Raising a lower bound with cutting planes, one fixed square at a time: the out-of-plane π and unpaired electrons of the triplet C#[C][Ge][C]#C

The triplet C₄H₂Ge (SMILES C#[C][Ge][C]#C, with its heavy atoms numbered from the left). Bond lengths in Å: C1–C2, C4–C5 1.21. We keep 6 electrons in 6 atom-centred combinations of ROHF/def2-SVP orbitals of the triplet, and freeze the other 52. They are 1 = p(C1), 2 = p(C2), 3 = p(C4), 4 = p(C5), 5 = sp(Ge), 6 = p(Ge).

Let a_p and b_p remove an up and a down electron from orbital p, and E_pq = a_p†a_q + b_p†b_q. Then H = Σ h_pq E_pq + ½ Σ (pq|rs) (E_pq E_rs − δ_qr E_ps) is defined by these rounded integrals, with h_pq = h_qp and (pq|rs) = (qp|rs) = (rs|pq). Any others are set to zero. That can drop small repulsion integrals, apart from their mean field, which we add to h. With that and the rounding, this H is only a model of the active space. Energies are in millihartree.
h11 = −1246, h22 = −1454, h33 = −1454, h44 = −1246, h55 = −1492, h66 = −1353, h12 = −174, h13 = −2, h14 = −1, h16 = 15, h23 = 8, h24 = −2, h26 = −79, h34 = −174, h36 = −79, h46 = 15
(11|11) = 619, (11|22) = 355, (11|33) = 123, (11|44) = 99, (11|55) = 160, (11|66) = 157, (22|22) = 638, (22|33) = 166, (22|44) = 123, (22|55) = 232, (22|66) = 235, (33|33) = 638, (33|44) = 355, (33|55) = 232, (33|66) = 235, (44|44) = 619, (44|55) = 160, (44|66) = 157, (55|55) = 409, (55|66) = 339, (66|66) = 366
(12|12) = 7, (25|25) = 5, (26|26) = 3, (34|34) = 7, (35|35) = 5, (36|36) = 3, (56|56) = 51
(11|12) = −10, (11|16) = 5, (11|26) = −3, (22|12) = −13, (22|23) = 2, (22|26) = −3, (22|36) = −2, (33|23) = 2, (33|26) = −2, (33|34) = −13, (33|36) = −3, (44|34) = −10, (44|36) = −3, (44|46) = 5, (55|12) = −3, (55|26) = −4, (55|34) = −3, (55|36) = −4, (66|12) = −3, (66|34) = −3
(25|56) = −5, (35|56) = −5

E₀ is the lowest energy of this finite-basis H for 6 electrons with total spin 1. ⟨H⟩ is linear in the moments γ_pq = ⟨E_pq⟩ and Γ(pq|rs) = ⟨E_pq E_rs⟩ − δ_qr γ_ps, the spin-free one- and two-electron reduced density matrices (RDMs). As H is real, we can take the state to be real, with γ_pq = γ_qp and Γ(pq|rs) = Γ(rs|pq) = Γ(qp|sr). Minimizing ⟨H⟩ over all values of the moments that meet a chosen set of necessary conditions is a semidefinite program, and gives a lower bound (the variational 2-RDM method, or bootstrap).

Our operators are the excitations E_pq, the triplet excitations M_pq = √6 b_p†a_q, the singlet pairs S_pq = b_q a_p + b_p a_q, the triplet pairs T_pq = √6 a_q a_p, the hole pairs S† and T†, and c_p = √2 a_p and c†. The square roots only clear fractions. Averaging a state over all directions of its spin leaves γ and Γ unchanged, so we always do so, for trial states too. Then γ and Γ determine the averages of our operators' products. Normal ordering gives
⟨M_pq†M_rs⟩ = 3δ_pr γ_qs − Γ(qp|rs) − 2Γ(qs|rp)
⟨S_pq†S_rs⟩ = Γ(pr|qs) + Γ(ps|qr)
⟨T_pq†T_rs⟩ = Γ(pr|qs) − Γ(ps|qr)

The N-representability conditions that we impose are:
- Sum rules, two for the number of electrons and one for the total spin: Σ γ_pp = 6, Σ_r Γ(pq|rr) = 5γ_pq and Σ Γ(pq|qp) = −10.
- Box bounds: 0 ≤ γ_pp ≤ 2, 0 ≤ Γ(pp|qq) ≤ 4, and any other γ is within ±1 and Γ within ±2.
- ⟨A†A⟩ ≥ 0 for each single operator A above.
- The square O†O has ⟨O†O⟩ ≥ 0 for every real combination O of the operators in a chosen basis, so that their moment matrix ⟨A†B⟩ is positive semidefinite. It has a block for each type of operator, and the constant 1 counts as type E. Complete blocks give the P (S, T), Q (S†, T†) and G (E, M) conditions.

This H is small enough to diagonalize, so we do that first. To make a trial state, we take the main kets of the exact lowest state, and optimize and round their amplitudes. This trial state, which we don't normalize, gives an upper bound. In its kets, pq creates the singlet pair a_p†b_q† + a_q†b_p†, pp creates a_p†b_p†, and a lone p creates a_p†.
ψ = 50|12 34 5 6⟩ + 38|11 34 5 6⟩ + 38|12 44 5 6⟩ + 37|12 33 5 6⟩ + 37|22 34 5 6⟩ + 28|11 33 5 6⟩ + 28|11 44 5 6⟩ + 28|22 44 5 6⟩ + 26|22 33 5 6⟩ + 12|12 33 4 5⟩ + 12|22 34 1 5⟩ + 11|12 66 4 5⟩ + 11|34 66 1 5⟩ − 10|11 34 2 5⟩ − 10|12 44 3 5⟩ + 9|22 33 1 5⟩ + 9|22 33 4 5⟩ + 8|11 33 4 5⟩ + 8|11 66 4 5⟩ + 8|12 66 3 5⟩ + 8|22 44 1 5⟩ + 8|22 66 4 5⟩ + 8|33 66 1 5⟩ + 8|34 66 2 5⟩ + 8|44 66 1 5⟩ − 7|11 33 2 5⟩ − 7|11 44 3 5⟩ − 7|22 44 3 5⟩ − 6|11 44 2 5⟩ + 6|11 66 3 5⟩ + 6|44 66 2 5⟩ + 5|12 36 4 5⟩ + 5|22 66 3 5⟩ + 5|26 34 1 5⟩ + 5|33 66 2 5⟩ + 4|11 36 4 5⟩ + 4|22 36 4 5⟩ + 4|26 33 1 5⟩ + 4|26 44 1 5⟩ + 2|16 33 4 5⟩
Its energy is U ≈ −5739.800, and its correlation energy, counted from the determinant of its most occupied natural orbitals, is 45. The orbitals hold 1.01, 0.99, 0.99, 1.01, 1.00 and 0.99 electrons, each rounded separately. By the gap we mean U minus the lower bound, and by a gain or loss a rise or fall of the lower bound. We also solve with complete blocks beforehand, and use that bound and E₀ to judge our progress and decide when to stop.

We start with these operators in the basis:
Complete blocks: E, S†, T†
The bound is then −5763.44.

Instead of enlarging the basis, we now add cutting planes: single conditions ⟨O†O⟩ ≥ 0, in which O has up to 4 terms with fixed coefficients. The most violated cut on a few operators is the lowest eigenvector of their moment matrix at the minimizer. We also try 1 − θ times that matrix plus θ times the trial state's, which favours an O that nearly annihilates ψ. The eigenvectors are scaled and rounded to integers.

If the square averages to −v at the minimizer and to s in ψ, then moving the minimizer a fraction v/(v + s) of the way to ψ satisfies the cut. So its gain has the ceiling gap × v/(v + s). At each step we search all the operators, in the basis or not, for small sets that give a violated cut, and shortlist up to ten by cheap estimates that use ψ. We make their cuts for θ = 0, 0.5, 0.8 and 0.95, and discard any that the minimizer satisfies. We try the rest by solving again, and keep the best. Those that we show or work through are picked afterwards: the winner, and a random sample that favours cuts from the same set. Choices are made before rounding, and ties or very near ties are broken arbitrarily. Gains, losses and computed bounds follow from the rounded gaps, so a very small gain or loss shows as zero. Moments, matrix entries, weights and other diagnostics are each rounded from unrounded values, so they can disagree in the last digits, or show as zero when small. Numbers are computed in floating point unless they are called proved. Proved bounds are rounded outwards, and the windows between them come from the printed numbers, as do percentages. By the minimizer we mean the optimal moments, taken near their analytic centre if they aren't unique.

The dual solution is a certificate: it writes ⟨H⟩ as the bound plus nonnegative terms, such as weighted squares. A term's slack is its value in ψ, so the slacks add up to the gap and show where the bound, or ψ, falls short. In a tight certificate, an operator's square can therefore have a large weight only if the operator nearly annihilates ψ. A certificate's split into squares isn't unique, so squares that we quote in different places can come from different splits.

Step 1. The gap is 23.64. We try 9 cuts, and show 4.
Terms with most slack, taking at most one from each block: the square of E33 − 0.91 E22 − 0.45 E34 + 0.44 E21 + … with weight 55 has 2.7; the square of S16† + 0.99 S46† − 0.9 S12† − 0.87 S22† + … with weight 6.1 has 1.7.
The minimizer has Γ(34|43) = 0.72 (0.61 in ψ; coefficient 7 in ⟨H⟩, counting every term with this moment) and Γ(12|21) = 0.72 (0.61 in ψ; coefficient 7 in ⟨H⟩). For A = M11, B = M22, C = M33 and D = M44,
⟨A†A⟩ = 3γ11 − 3Γ(11|11) = 2.15
⟨A†B⟩ = −Γ(11|22) − 2Γ(12|21) = −2.146, ⟨B†B⟩ = 3γ22 − 3Γ(22|22) = 2.11
⟨A†C⟩ = −Γ(11|33) − 2Γ(13|31) = 0.06, ⟨B†C⟩ = −Γ(22|33) − 2Γ(23|32) = 0.07, ⟨C†C⟩ = 3γ33 − 3Γ(33|33) = 2.11
⟨A†D⟩ = −Γ(11|44) − 2Γ(14|41) = 0.085, ⟨B†D⟩ = −Γ(22|44) − 2Γ(24|42) = 0.06, ⟨C†D⟩ = −Γ(33|44) − 2Γ(34|43) = −2.146, ⟨D†D⟩ = 3γ44 − 3Γ(44|44) = 2.15
In ψ, these entries are 1.99; −1.896, 1.96; −0.005, 0.005, 1.96; 0.005, −0.005, −1.896, 1.99.
θ | O | ⟨O†O⟩ | in ψ | ceiling | gain
0 | A + B − C − D | −0.61 | 0.32 | 15.5 | 2.65
0 | 3 T12 − T26 | −1.1 | 0.25 | 19.3 | 1.55
0.95 | 4 T34 + T36 | −1.9 | 0.19 | 21.5 | 1.60
0.8 | 4 T34 + T46 | −1.9 | 0.12 | 22.2 | 1.77
We keep the square of M11 + M22 − M33 − M44. The sum M33 + M44 is √6 times the spin-lowering operator of p(C4) and p(C5) together, whose spins largely cancel: its square averages to 0.16 in ψ, against 2.0 for M44 alone.

Step 2. The gap is 20.99. We try 18 cuts, and show 6.
The minimizer has Γ(22|22) = 0.30 (0.34 in ψ) and Γ(12|62) = 0.115 (0.091 in ψ; coefficient 0 in ⟨H⟩). For A = S22, B = S12 and C = S16,
⟨A†A⟩ = 2Γ(22|22) = 0.605
⟨A†B⟩ = 2Γ(12|22) = 0.8974, ⟨B†B⟩ = Γ(11|22) + Γ(12|21) = 1.37
⟨A†C⟩ = 2Γ(12|62) = 0.23, ⟨B†C⟩ = Γ(11|26) + Γ(12|61) = 0.099, ⟨C†C⟩ = Γ(11|66) + Γ(16|61) = 0.32
In ψ, these entries are 0.6806; 0.9116, 1.2903; 0.1815, 0.1063, 0.412.
θ | O | ⟨O†O⟩ | in ψ | ceiling | gain
0 | 5A − 3B − 2C | −1.6 | 0.57 | 15.5 | 0.90
0.5 | 3A − 2B − C | −0.51 | 0.10 | 17.5 | 0.78
0.95 | 13A − 9B − 4C | −8.4 | 1.6 | 17.6 | 0.62
0.5 | 7 M43 − 6 M44 − 2 M34 − 2 M46 | −6.5 | 1.2 | 17.7 | 0.48
0.95 | 10 S33 − 7 S34 − 3 S46 | −4.8 | 1.0 | 17.4 | 0.56
0.8 | 4 T34 + T46 | −1.0 | 0.12 | 18.7 | 0.23
We keep the square of 5 S22 − 3 S12 − 2 S16. The operator S12 − S22 takes an electron from the antibonding combination of p(C1) and p(C2), φ1 − φ2 (where φ_p is orbital p), which holds only 0.08 electrons. So its square averages to only 0.15 in ψ, against 1.3 for S12 alone.

Step 3. The gap is 20.09. We try 22 cuts, and show 7.
Slack in each block or other part of the certificate, leaving out any that rounds to zero: E 11.0, cuts 2.7, S† 5.8, T† 0.6.
The minimizer has Γ(33|33) = 0.30 (0.34 in ψ) and Γ(34|36) = 0.116 (0.090 in ψ; coefficient 0 in ⟨H⟩). For A = S33, B = S34 and C = S46,
⟨A†A⟩ = 2Γ(33|33) = 0.598
⟨A†B⟩ = 2Γ(33|34) = 0.894, ⟨B†B⟩ = Γ(33|44) + Γ(34|43) = 1.377
⟨A†C⟩ = 2Γ(34|36) = 0.233, ⟨B†C⟩ = Γ(34|46) + Γ(36|44) = 0.096, ⟨C†C⟩ = Γ(44|66) + Γ(46|64) = 0.325
In ψ, these entries are 0.6816; 0.912, 1.291; 0.18, 0.103, 0.41.
θ | O | ⟨O†O⟩ | in ψ | ceiling | gain
0 | 5A − 3B − 2C | −1.7 | 0.58 | 15.0 | 0.95
0.5 | 3A − 2B − C | −0.53 | 0.10 | 16.9 | 0.80
0.95 | 10A − 7B − 3C | −4.9 | 1.0 | 16.7 | 0.57
0.8 | 14 M33 + 13 M44 + 3 M46 + 3 M64 | −33 | 7.5 | 16.4 | 0.44
0.95 | 10 M34 + 7 M44 + 2 M64 | −6.0 | 0.84 | 17.6 | 0.59
0.8 | 9 M43 − 6 M44 − 2 M46 | −8.4 | 0.67 | 18.6 | 0.33
0.5 | 4 T34 + T36 | −1.3 | 0.19 | 17.5 | 0.36
We keep the square of 5 S33 − 3 S34 − 2 S46. The operator S34 − S33 takes an electron from the antibonding combination of p(C5) and p(C4), φ4 − φ3, which holds only 0.08 electrons. So its square averages to only 0.15 in ψ, against 1.3 for S34 alone.

Step 4. The gap is 19.14. We try 19 cuts, and show 5.
The minimizer has γ44 = 0.993 (1.012 in ψ) and Γ(36|44) = 0.28 (0.22 in ψ; coefficient −6 in ⟨H⟩). For A = M34, B = M44 and C = M64,
⟨A†A⟩ = 3γ44 − 2Γ(33|44) − Γ(34|43) = 0.9062
⟨A†B⟩ = −3Γ(34|44) = −1.354, ⟨B†B⟩ = 3γ44 − 3Γ(44|44) = 2.0965
⟨A†C⟩ = −Γ(34|46) − 2Γ(36|44) = −0.4075, ⟨B†C⟩ = −3Γ(44|46) = −0.014, ⟨C†C⟩ = 3γ44 − 2Γ(44|66) − Γ(46|64) = 1.714
In ψ, these entries are 1.0581; −1.4025, 1.992; −0.326, 0.009, 1.64.
θ | O | ⟨O†O⟩ | in ψ | ceiling | gain
0 | 8A + 5B + 2C | −4.4 | 1.6 | 14.0 | 0.82
0.5 | 9A + 6B + 2C | −5.5 | 1.0 | 16.2 | 0.78
0.8 | 10A + 7B + 2C | −6.0 | 0.84 | 16.8 | 0.55
0.95 | 4 T34 + T36 | −1.0 | 0.19 | 16.1 | 0.19
0 | 4 T34 + T46 | −1.0 | 0.12 | 17.1 | 0.23
We keep the square of 8 M34 + 5 M44 + 2 M64. The operator M44 + M34 puts an electron into the bonding combination of p(C5) and p(C4), φ4 + φ3, which already holds 1.92 electrons. So its square averages to only 0.25 in ψ, against 2.0 for M44 alone.

Step 5. The gap is 18.32. We try 15 cuts, and show 7.
The minimizer has γ26 = 0.28 (0.21 in ψ; coefficient −158 in ⟨H⟩) and Γ(12|22) = 0.439 (0.456 in ψ; coefficient −26 in ⟨H⟩). For A = M21, B = M22 and C = M26,
⟨A†A⟩ = 3γ11 − 2Γ(11|22) − Γ(12|21) = 0.903
⟨A†B⟩ = 3γ12 − 3Γ(12|22) = 1.375, ⟨B†B⟩ = 3γ22 − 3Γ(22|22) = 2.06
⟨A†C⟩ = 3γ16 − Γ(12|26) − 2Γ(16|22) = −0.11, ⟨B†C⟩ = 3γ26 − 3Γ(22|26) = 0.42, ⟨C†C⟩ = 3γ66 − 2Γ(22|66) − Γ(26|62) = 1.31
In ψ, these entries are 1.06; 1.395, 1.959; −0.03, 0.327, 1.45.
θ | O | ⟨O†O⟩ | in ψ | ceiling | gain
0 | 3A − 2B + C | −1.2 | 0.60 | 12.2 | 0.34
0.5 | 4A − 3B + C | −2.1 | 0.36 | 15.6 | 0.32
0.95 | 11A − 8B + 2C | −14 | 2.1 | 15.9 | 0.27
0.95 | 15 M22 + 14 M11 + 3 M16 + 3 M61 | −37 | 8.2 | 15.0 | 0.33
0 | 7 M11 + 7 M22 + 2 M16 + 2 M62 | −10 | 2.1 | 15.1 | 0.53
0.8 | 4 T12 − T16 | −1.4 | 0.12 | 16.9 | 0.38
0.8 | 4 T12 − T26 | −1.3 | 0.20 | 15.9 | 0.31
We keep the square of 7 M11 + 7 M22 + 2 M16 + 2 M62. The sum M11 + M22 is √6 times the spin-lowering operator of p(C1) and p(C2) together, whose spins largely cancel: its square averages to 0.16 in ψ, against 2.0 for M22 alone.

Step 6. The gap is 17.79. We try 15 cuts, and show 7.
The minimizer has Γ(34|43) = 0.68 (0.61 in ψ; coefficient 7 in ⟨H⟩) and Γ(34|46) = −0.18 (−0.12 in ψ; coefficient 0 in ⟨H⟩). For A = T34 and B = T46,
⟨A†A⟩ = Γ(33|44) − Γ(34|43) = 0
⟨A†B⟩ = Γ(34|46) − Γ(36|44) = −0.45, ⟨B†B⟩ = Γ(44|66) − Γ(46|64) = 1.58
In ψ, these entries are 0.081; −0.3424, 1.56.
θ | O | ⟨O†O⟩ | in ψ | ceiling | gain
0 | 3A + B | −1.1 | 0.23 | 14.7 | 2.19
0.5 | 4A + B | −2.0 | 0.12 | 16.8 | 2.77
0.95 | 9A + 2B | −10 | 0.5 | 16.9 | 2.71
0.95 | 11 M34 − 8 M33 + 2 M36 | −22 | 2.1 | 16.2 | 1.76
0.5 | 4 M33 − 3 M34 + 2 M44 − M36 | −4.9 | 0.48 | 16.2 | 2.04
0.95 | 9 M43 − 6 M44 − 2 M46 | −15 | 0.7 | 17.0 | 2.61
0 | 3 T34 + T36 | −1.2 | 0.23 | 14.9 | 2.49
We keep the square of 4 T34 + T46. To see why T34 and T46 go together, note that T34|12 33 4 5⟩ = −T46|12 34 5 6⟩. These kets have amplitudes 12 and 50 in ψ, so they cancel in T34 + 0.24 T46. Its square averages to 0.0065 in ψ, against 0.081 for T34 alone.

Step 7. The gap is 15.02. We try 18 cuts, and show 7.
Slack by part: E 8.5, cuts 2.8, S† 3.6, T† 0.1.
Terms with most slack: the square of E11 + 0.58 E22 − 0.24 E12 − 1.39 + … with weight 100 has 1.9; the square of S22† + 0.96 S55† + 0.81 S33† + 0.77 S12† + … with weight 10 has 1.0; the square of M11 + M22 + 0.29 M16 + 0.29 M62 with weight 19 has 0.8.
The minimizer has Γ(26|62) = −0.15 (−0.39 in ψ; coefficient 3 in ⟨H⟩) and Γ(12|12) = 0.27 (0.32 in ψ; coefficient 7 in ⟨H⟩). For A = M22, B = M12, C = M21 and D = M66,
⟨A†A⟩ = 3γ22 − 3Γ(22|22) = 2.042
⟨A†B⟩ = −3Γ(12|22) = −1.3406, ⟨B†B⟩ = 3γ22 − 2Γ(11|22) − Γ(12|21) = 0.9594
⟨A†C⟩ = 3γ12 − 3Γ(12|22) = 1.3175, ⟨B†C⟩ = −3Γ(12|12) = −0.799, ⟨C†C⟩ = 3γ11 − 2Γ(11|22) − Γ(12|21) = 0.938
⟨A†D⟩ = −Γ(22|66) − 2Γ(26|62) = −0.61, ⟨B†D⟩ = −Γ(12|66) − 2Γ(16|62) = −0.013, ⟨C†D⟩ = −Γ(12|66) − 2Γ(16|62) = −0.013, ⟨D†D⟩ = 3γ66 − 3Γ(66|66) = 2.61
In ψ, these entries are 1.959; −1.3674, 1.005; 1.395, −0.960, 1.06; −0.18, 0.00, 0.00, 2.75.
θ | O | ⟨O†O⟩ | in ψ | ceiling | gain
0 | 4A + 3B − 3C + D | −1.9 | 2.2 | 7.0 | 0.41
0.5 | 6A + 5B − 4C + D | −3.9 | 2.6 | 9.0 | 0.51
0.8 | 9A + 7B − 6C + D | −6.3 | 3.3 | 9.9 | 0.41
0.95 | 10A + 8B − 6C + D | −6.2 | 3.5 | 9.6 | 0.27
0.8 | 7 S11 − 5 S12 | −0.87 | 0.82 | 7.7 | 0.14
0 | 2 S11 − 2 S12 + S22 | −0.32 | 0.052 | 12.9 | 0.39
0.5 | 3 S44 − 2 S34 + 2 S66 − S16 | −1.6 | 0.16 | 13.7 | 0.29
We keep the square of 6 M22 + 5 M12 − 4 M21 + M66. The operator M21 − M22 takes an electron from the antibonding combination of p(C1) and p(C2), φ1 − φ2, which holds only 0.08 electrons. So its square averages to only 0.23 in ψ, against 1.1 for M21 alone.

Step 8. The gap is 14.51. We try 21 cuts, and show 8.
The minimizer has Γ(12|26) = 0.24 (0.20 in ψ; coefficient 0 in ⟨H⟩) and Γ(12|21) = 0.624 (0.606 in ψ; coefficient 7 in ⟨H⟩). For A = T12, B = T26 and C = T24,
⟨A†A⟩ = Γ(11|22) − Γ(12|21) = 0.0709
⟨A†B⟩ = Γ(12|26) − Γ(16|22) = 0.3423, ⟨B†B⟩ = Γ(22|66) − Γ(26|62) = 1.135
⟨A†C⟩ = Γ(12|24) − Γ(14|22) = −0.09, ⟨B†C⟩ = Γ(22|46) − Γ(24|62) = 0.04, ⟨C†C⟩ = Γ(22|44) − Γ(24|42) = 1.52
In ψ, these entries are 0.0789; 0.3012, 1.343; −0.034, −0.01, 1.51.
θ | O | ⟨O†O⟩ | in ψ | ceiling | gain
0 | 10A − 3B + C | −3.8 | 2.8 | 8.4 | 0.40
0.5 | 15A − 4B + C | −8.5 | 3.7 | 10.1 | 0.49
0.8 | 20A − 5B + C | −14 | 5.1 | 10.6 | 0.45
0.95 | 25A − 6B + C | −21 | 7.2 | 10.8 | 0.40
0 | 5 M43 − 3 M44 − 3 M46 − 2 M36 | −1.6 | 1.4 | 7.7 | 0.21
0.5 | 3 S44 − 2 S34 + 2 S66 − S16 | −1.6 | 0.16 | 13.2 | 0.25
0.5 | 4 S56 − 2 S35 − S25 + S45 | −0.74 | 0.17 | 11.8 | 0.24
0 | 4 T12 − T16 | −0.53 | 0.12 | 11.8 | 0.33
We keep the square of 15 T12 − 4 T26 + T24. Note that T12|11 34 2 5⟩ = −T26|12 34 5 6⟩. These kets have amplitudes −10 and 50 in ψ, so they cancel in T12 − 0.2 T26. Its square averages to 0.012 in ψ, against 0.079 for T12 alone.

Step 9. The gap is 14.02. We try 17 cuts, and show 7.
The minimizer has Γ(46|46) = −0.050 (−0.016 in ψ; coefficient 0 in ⟨H⟩) and Γ(36|46) = 0.04 (0.00 in ψ; coefficient 0 in ⟨H⟩). For A = S44, B = S34 and C = S66,
⟨A†A⟩ = 2Γ(44|44) = 0.631
⟨A†B⟩ = 2Γ(34|44) = 0.9048, ⟨B†B⟩ = Γ(33|44) + Γ(34|43) = 1.3125
⟨A†C⟩ = 2Γ(46|46) = −0.0996, ⟨B†C⟩ = 2Γ(36|46) = 0.089, ⟨C†C⟩ = 2Γ(66|66) = 0.168
In ψ, these entries are 0.6953; 0.935, 1.291; −0.0312, 0.003, 0.147.
θ | O | ⟨O†O⟩ | in ψ | ceiling | gain
0 | 3A − 2B + 2C | −1.2 | 0.39 | 10.6 | 0.16
0.5 | 4A − 3B + 2C | −1.8 | 0.36 | 11.7 | 0.20
0.8 | 7A − 5B + 3C | −4.9 | 0.82 | 12.0 | 0.24
0.95 | 4A − 3B + C | −1.0 | 0.18 | 11.9 | 0.24
0 | 5 M43 − 3 M44 − 3 M46 − 2 M36 | −2.2 | 1.4 | 8.6 | 0.43
0.95 | 5 S34 − 4 S44 − 3 S33 | −1.3 | 0.12 | 12.8 | 0.53
0 | 4 S34 − 3 S33 − 3 S44 | −1.0 | 0.23 | 11.4 | 0.57
We keep the square of 4 S34 − 3 S33 − 3 S44. The operator S44 − S34 takes an electron from the antibonding combination of p(C5) and p(C4), φ4 − φ3, which holds only 0.08 electrons. So its square averages to only 0.12 in ψ, against 0.70 for S44 alone.

Step 10. The gap is 13.45. We try 24 cuts, and show 7.
The minimizer has Γ(34|63) = 0.26 (0.20 in ψ; coefficient 0 in ⟨H⟩) and Γ(36|63) = −0.13 (−0.39 in ψ; coefficient 3 in ⟨H⟩). For A = T34, B = T36 and C = T13,
⟨A†A⟩ = Γ(33|44) − Γ(34|43) = 0.1084
⟨A†B⟩ = Γ(33|46) − Γ(34|63) = −0.3454, ⟨B†B⟩ = Γ(33|66) − Γ(36|63) = 1.035
⟨A†C⟩ = Γ(13|34) − Γ(14|33) = −0.112, ⟨B†C⟩ = Γ(13|36) − Γ(16|33) = −0.07, ⟨C†C⟩ = Γ(11|33) − Γ(13|31) = 1.51
In ψ, these entries are 0.0809; −0.306, 1.34; −0.040, 0.01, 1.51.
θ | O | ⟨O†O⟩ | in ψ | ceiling | gain
0 | 9A + 3B + C | −1.5 | 2.9 | 4.6 | 0.13
0.5 | 14A + 4B + C | −3.1 | 3.5 | 6.3 | 0.18
0.8 | 20A + 5B + C | −3.5 | 4.7 | 5.7 | 0.06
0.95 | 21A + 5B + C | −2.7 | 4.8 | 4.8 | 0.03
0.5 | 12 M34 − 9 M33 + 3 M36 − M66 | −7.2 | 4.4 | 8.3 | 0.42
0.5 | 3 S11 − 2 S12 + 2 S66 − S46 | −1.6 | 0.16 | 12.2 | 0.28
0.5 | 4 S56 − 2 S35 − S25 + S45 | −0.60 | 0.17 | 10.5 | 0.15
We keep the square of 12 M34 − 9 M33 + 3 M36 − M66. Note that M34|12 44 5 6⟩ = M33|12 34 5 6⟩. These kets have amplitudes 38 and 50 in ψ, so they cancel in M34 − 0.76 M33. Its square averages to 0.073 in ψ, against 1.1 for M34 alone.

Step 11. The gap is 13.03. We try 19 cuts, and show 5.
The minimizer has Γ(55|66) = 0.93 (0.99 in ψ) and Γ(36|55) = 0.32 (0.21 in ψ; coefficient −8 in ⟨H⟩). For A = S56, B = S25 and C = S35,
⟨A†A⟩ = Γ(55|66) + Γ(56|65) = 0.0662
⟨A†B⟩ = Γ(25|56) + Γ(26|55) = 0.151, ⟨B†B⟩ = Γ(22|55) + Γ(25|52) = 0.50
⟨A†C⟩ = Γ(35|56) + Γ(36|55) = 0.1565, ⟨B†C⟩ = Γ(23|55) + Γ(25|53) = 0.032, ⟨C†C⟩ = Γ(33|55) + Γ(35|53) = 0.495
In ψ, these entries are 0.04226; 0.1006, 0.516; 0.0999, −0.0093, 0.516.
θ | O | ⟨O†O⟩ | in ψ | ceiling | gain
0 | 4A − B − C | −0.34 | 0.086 | 10.4 | 0.11
0.8 | 5A − B − C | −0.36 | 0.065 | 11.0 | 0.07
0.5 | 4 S11 − 3 S12 − 3 S46 + 2 S36 | −1.3 | 0.75 | 8.3 | 0.16
0.95 | 11 S11 − 8 S12 + 5 S66 − 2 S46 | −16 | 0.6 | 12.6 | 0.31
0.8 | 21 T34 + 4 T46 + T23 + T36 | −2.4 | 2.1 | 6.9 | 0.11
We keep the square of 11 S11 − 8 S12 + 5 S66 − 2 S46. Note that S11|11 34 5 6⟩ = S12|12 34 5 6⟩. These kets have amplitudes 38 and 50 in ψ, so they cancel in S11 − 0.76 S12. Its square averages to 0.018 in ψ, against 0.70 for S11 alone.

Steps 12 to 15, showing only what we keep:
step | gap | θ | O | ⟨O†O⟩ | in ψ | ceiling | gain
12 | 12.72 | 0.5 | 15 T34 + 3 T46 + T23 + T36 | −1.9 | 1.6 | 6.9 | 0.21
13 | 12.51 | 0.8 | 15 S33 − 10 S34 − 4 S36 | −2.5 | 0.71 | 9.7 | 0.20
14 | 12.31 | 0.8 | 10 S44 − 7 S34 + 5 S66 − 2 S16 | −5.7 | 0.68 | 11.0 | 0.13
15 | 12.18 | 0 | 17 T12 − 3 T16 − 2 T26 + T13 | −2.7 | 3.3 | 5.5 | 0.13

With 15 cuts, the bound is −5751.85 and the gap is 12.05. We stop here to keep the program small. These are the cuts' weights in the final certificate, and what each is now worth:
step | gain when added | weight now | loss if removed now
1 | 2.65 | 0 | 0.00
2 | 0.90 | 0.20 | 0.01
3 | 0.95 | 0.17 | 0.01
4 | 0.82 | 0.29 | 0.06
5 | 0.53 | 0.028 | 0.00
6 | 2.77 | 0 | 0.00
7 | 0.51 | 0.49 | 1.31
8 | 0.49 | 0.025 | 0.00
9 | 0.57 | 0.11 | 0.00
10 | 0.42 | 0.14 | 0.54
11 | 0.31 | 0.046 | 0.30
12 | 0.21 | 0.12 | 0.13
13 | 0.20 | 0.22 | 0.34
14 | 0.13 | 0.073 | 0.20
15 | 0.13 | 0.11 | 0.13
Putting the cuts' terms into the basis instead (31 more operators), so that the solver can choose the coefficients, leaves a gap of 8.27.

Completing every block, which gives all of P, Q and G, would leave a gap of 5.64. Adding the T1 and T2 conditions as well, ⟨O†O + OO†⟩ ≥ 0 for every cubic O, would leave 1.825.

The sum-of-squares certificate for the conditions that we chose, rounded to rational numbers and verified in exact arithmetic, proves E₀ ≥ −5751.85.

With the trial state, we have proved −5751.85 ≤ E₀ ≤ −5739.79, a window of 12.06, or 27% of ψ's correlation energy. Our earlier diagonalization gave E₀ ≈ −5741.50, so the lower bound is off by 10.35 and the upper by 1.71.